Josephson array at offset charge 1/3 on the kagome bilayer: moment bootstrap

On the infinite kagome bilayer (one layer directly above the other), each site has a phase θ and an integer charge n = −i∂/∂θ. A site has 4 in-plane bonds and 1 interlayer bond. With ν = n − 1/3 and θ_ij = θ_i − θ_j,
H = ½ Σ ν_i² − 0.05 Σ_in-plane cos θ_ij − 0.05 Σ_interlayer cos θ_ij.
Bound the ground-state energy per site, e.

Bounds and proved ranges are rounded outwards (lower ends down, upper ends up). Gaps come from the rounded bounds.

A first lower bound is an uncertainty relation. Let C + iS = 0.05 Σ_in-plane exp i(θ − θ_j) + 0.05 exp i(θ − θ_interlayer) around a site, so that C² + S² ≤ 1/16. For A = ν − i(0.9)S, A†A ≥ 0 reads ν² ≥ 0.9C − 0.81S². A site's energy is at least ½ν² − ½C ≥ 0.405C² − 0.05C − 0.0253125, so e ≥ −0.027. Using instead ν² ≥ 1/9 and C ≤ 1/4 gives −5/72.

Trial states give the upper bounds 1/18 from mean-field theory, which has n = 0; 0.05425 from a product of clusters of 3 sites. A pair gas starts from n = 0 everywhere, with energy 0.055556. Exciting a bond to the normalized first-order correction to its two sites costs Δ = 1, with matrix element τ = 0.03536 on in-plane and interlayer bonds. Let ψ be the square root of a distribution that excites disjoint bonds with weight y² each, y = 0.035. As ψ ≥ 0 and no off-diagonal element of H is positive, other hops can be dropped, and a bond that is excited with probability w adds at most w(Δ − 2τ/y). The monomer–dimer recursion gives w ≥ 0.001211. With 2 and 1/2 bonds per site that adds at most −0.003089, so e ≤ 0.05247.

The bootstrap works with the moments of a large periodic lattice's ground state, which stays a ground state when averaged over the space group, complex conjugation and the global phase. Let 1 be a neighbour of site 0 across an in-plane bond and 2 be a neighbour across an interlayer bond, with a prime for another such neighbour, and average over the choices. Products are Weyl-ordered. Then
e = ½⟨ν²⟩ − 0.1⟨cos(θ₀ − θ₁)⟩ − 0.025⟨cos(θ₀ − θ₂)⟩.
Minimizing this under constraints that the ground state obeys gives a lower bound. For any operators O, the matrix ⟨O†O′⟩ is positive (positivity), and ⟨[H, O]⟩ = 0 (stationarity). As no O can lower the energy, the matrix G(O, O′) = ½⟨O†[H, O′] + O′†[H, O]⟩ is positive too (stability). For example,
⟨[H, ν₀ exp i(θ₀ − θ₁)]⟩ = −0.025 − 0.075⟨cos(θ₁ − θ₁′)⟩ − 0.025⟨cos(θ₁ − θ₂)⟩ − ⟨ν₀ν₁ cos(θ₀ − θ₁)⟩ + ⟨ν₀² cos(θ₀ − θ₁)⟩ + 0.025⟨cos(2θ₀ − 2θ₁)⟩ + 0.075⟨cos(2θ₀ − θ₁ − θ₁′)⟩ + 0.025⟨cos(2θ₀ − θ₁ − θ₂)⟩ = 0
⟨[H, ν₀ exp i(θ₀ − θ₂)]⟩ = −0.025 − 0.1⟨cos(θ₁ − θ₂)⟩ − ⟨ν₀ν₂ cos(θ₀ − θ₂)⟩ + ⟨ν₀² cos(θ₀ − θ₂)⟩ + 0.025⟨cos(2θ₀ − 2θ₂)⟩ + 0.1⟨cos(2θ₀ − θ₁ − θ₂)⟩ = 0
G(exp(iθ), exp(iθ)) = 1/2 + ⟨ν⟩
G(exp(−iθ), exp(−iθ)) = 1/2 − ⟨ν⟩
G(exp i(θ₀ − θ₁), exp i(θ₀ − θ₁)) = 1

The first rung is positivity for the operators 1, ν₀, and ν_j and exp ±iθ_0j for the 5 neighbours j of site 0. Later rungs add stationarity and stability, which grow with the moments in use, and these groups of operators (not counting any that the first rung has):
phases (18 operators): exp iθ within two steps
far (48 operators): ν and exp iθ_ij on bonds with an end within one step
two-step (44 operators): exp iθ_ik for two-step paths ijk that contain site 0
doubles (70 operators): exp 2iθ_ij on bonds at site 0, and exp ±i(θ_ji + θ_jk) for paths ijk that contain site 0
kicks (64 operators): exp iθ_i times 1, ν_i, ν_j or exp iθ_ij, and adjoints, on the same bonds
currents (20 operators): ν_i exp ±iθ_ij there
integers: ⟨O†N(N − 1)O′⟩ is positive for phase factors O, as N = n₀ or n₀ + n_j is a whole number
Each dual certificate is checked in interval arithmetic. Its residual is controlled by a priori bounds from ⟨ν²⟩ ≤ 0.37, which holds because e is at most the energy of n = 0.

Each row keeps the earlier constraints. Where there was a choice, the first column shows the gap that each candidate would leave, and the best was taken. Gaps to 0.05247 are relative to the best trial state's gain over the state n = 0, which is 1/18 − 0.05247 ≈ 0.00309.
gap if added | added | moments | largest matrix | e ≥ | gap | seconds (other candidates excluded)
– | first rung | 25 | 17 | −0.01472 | 2174% | 0.02
phases 2174%, far 2134%, two-step 1989%, doubles 1955%, kicks 1847%, currents 1848%, integers 602%, stationarity 2174%, stability 2174% | integers | 153 | 17 | 0.03387 | 602% | 0.05
phases 552%, far 523%, two-step 338%, doubles 489%, kicks 90%, currents 85%, stationarity 488%, stability 602% | currents | 164 | 37 | 0.04985 | 85% | 0.08
phases 74%, far 74%, two-step 50%, doubles 70%, kicks 73%, stationarity 73%, stability 85% | two-step | 781 | 81 | 0.05093 | 50% | 0.8
phases 50%, far 48%, doubles 38%, kicks 50%, stationarity 45%, stability 50% | doubles | 1309 | 151 | 0.05130 | 38% | 4
phases 38%, far 37%, kicks 38%, stationarity 23%, stability 38% | stationarity | 1309 | 151 | 0.05175 | 23% | 4
phases 23%, far 23%, kicks 23%, stability 23% | far | 1724 | 195 | 0.05177 | 23% | 9
phases 23%, kicks 23%, stability 23% | phases | 1724 | 195 | 0.05177 | 23% | 9
kicks 23%, stability 23% | kicks | 1724 | 195 | 0.05177 | 23% | 10
– | stability | 2012 | 195 | 0.05177 | 23% | 13
The last rung has 79 stationarity equations. Its gap is 1809% without integers, 61% without currents, 39% without doubles, 37% without two-step, 37% without stationarity and still 23% without any one of far, phases, kicks or stability.

Some optimal moments of the first and last rungs follow. They are uncertified, and quantities at an optimum use their unrounded values. Extremizing a moment on the last rung, with the energy held below the best trial state's, proves a range for it. A dash marks a first-rung moment that isn't in e, or a range that wasn't calculated.
moment | first rung | last rung | proved range
⟨ν⟩ | – | −0.319 | −0.335 to −0.276
⟨ν²⟩ | 0.029 | 0.124 | 0.117 to 0.141
⟨cos(θ₀ − θ₁)⟩ | 0.228 | 0.084 | 0.048 to 0.143
⟨cos(θ₀ − θ₂)⟩ | 0.255 | 0.083 | –
⟨ν₀ν₁⟩ | – | 0.100 | –
⟨cos(2θ₀ − 2θ₁)⟩ | – | 0.002 | –
The bounds leave open whether the mean charge ⟨n⟩ = ⟨ν⟩ + 1/3 is exactly 0. In all, 0.05177 ≤ e ≤ 0.05247. Fitted to the last rung's moments, the operator A ≈ ν₀ + 0.32 − 0.065i Σ_in-plane sin θ_0j − 0.063i Σ_interlayer sin θ_0j − 0.0008i Σ_in-plane sin 2θ_0j − 0.002i Σ_interlayer sin 2θ_0j has ⟨A†A⟩ = 0.0089 before rounding, against 0.12 for its first term alone, so its square is a nearly tight constraint.

With integers, currents, two-step, doubles and stationarity added, at other Josephson couplings:
factor | e ≥ | trial state's e | ⟨ν⟩
1/4 | 0.0553574 | 0.0553604 | −0.33335 to −0.33330
1/2 | 0.054743 | 0.054777 | −0.33342 to −0.33272
2 | 0.016 | 0.033 | −0.32 to 0.12
4 | −0.103 | −0.071 | −0.29 to 0.25